An electron in a disc with a magnetic field and a Neumann wall: local-energy bounds

In effective atomic units, H = ½(−i∇ + A)² acts in the 2D continuum region r < 4, with ∂ψ/∂r = 0 at r = 4. The vector potential A_φ = 0.25r describes a uniform field B = 0.5. States go as e^(imφ). Bound E, the lowest level with m = 1, from both sides. Levels are counted within that sector.

Bounds, including intermediate ones, are rounded outwards (lower ones down, upper ones up). Gaps and shortfalls come from the printed numbers.

Here ½(m/r + A_φ)² = 0.5/r² + 0.25 + 0.03125r². Since 0.25 + 0.03125r² ≥ 0.25, and the lowest level without it is at least 0.1059, E ≥ 0.3559.

Put r = 4x and write the radial function as r f(x). On 0 < x < 1,
  Hf = [−x f″ − 3f′ + (8x + 16x³)f]/(32x).
The boundary condition is f′(1) = −f(1). If f > 0 inside, E lies between the extremes of the local energy e = Hf/f (Barta). For e to stay finite, f needs f′(0) = 0.

Degree 2 allows:
  f = 3 − x²,
  f′ = −2x,
  f″ = −2,
  32x·Hf = 32x + 40x³ − 16x⁵,
  e = (4 + 5x² − 2x⁴)/(12 − 4x²).
Expand both polynomials in x^j(1 − x)^(4 − j):
j | numerator | denominator | ratio
0 | 4 | 12 | 0.333
1 | 16 | 48 | 0.333
2 | 29 | 68 | 0.426
3 | 26 | 40 | 0.650
4 | 7 | 8 | 0.875
The denominators are positive, so f has no other zero and e is a weighted mean of the ratios. Rows 0 and 4 prove 0.333 ≤ E ≤ 0.875.

Degree 3 does better:
  f = 5 − 7x² + 4x³,
  f′ = −14x + 12x²,
  f″ = −14 + 24x,
  32x·Hf = 96x − 60x² + 24x³ + 32x⁴ − 112x⁵ + 64x⁶,
  e = (24 − 15x + 6x² + 8x³ − 28x⁴ + 16x⁵)/(40 − 56x² + 32x³).
Expand both polynomials in x^j(1 − x)^(5 − j):
j | numerator | denominator | ratio
0 | 24 | 40 | 0.600
1 | 105 | 200 | 0.525
2 | 186 | 344 | 0.541
3 | 176 | 264 | 0.667
4 | 66 | 96 | 0.688
5 | 11 | 16 | 0.688
Rows 1 and 4 prove 0.525 ≤ E ≤ 0.688. Subdivision sharpens that to 0.558 ≤ E ≤ 0.688, with e least near x = 0.24.

The next level in the sector is Δ ≈ 0.686 higher. Polynomials fitted to flatten e about a numerical solution's energy, checked exactly, give:
degree | lower | upper | gap/Δ | seconds
4 | 0.606 | 0.677 | 0.10 | 0.006
6 | 0.6402 | 0.6440 | 0.0055 | 0.01
8 | 0.642091 | 0.642148 | 8.3e-5 | 0.01
10 | 0.64211892 | 0.64211982 | 1.3e-6 | 0.02
13 | 0.642119359 | 0.642119385 | 3.8e-8 | 0.03

At E ≈ 0.6421 the eigenfunction's series begins 1 − 1.57x², and f/5 begins 1 − 1.4x² + 0.8x³. The printed f of degree 3 has ⟨r⟩ ≈ 2.886, against 2.797 for the eigenfunction (both uncertified). Its bounds are 0.19 Δ apart, while its mean energy is only 0.0033 Δ above E (from unrounded values). The comparison bound falls short of the best upper bound by 0.42 Δ (potential's minimum).

Local-energy bounds on the lowest level at five values of m:
m | lower | upper
1 | 0.64211 | 0.64212
0 | 0.20573 | 0.20574
−1 | 0.14211 | 0.14212
−2 | 0.11731 | 0.11732
−3 | 0.15139 | 0.15140
So E lies above the lowest levels of m = 0, −1, −2 and −3.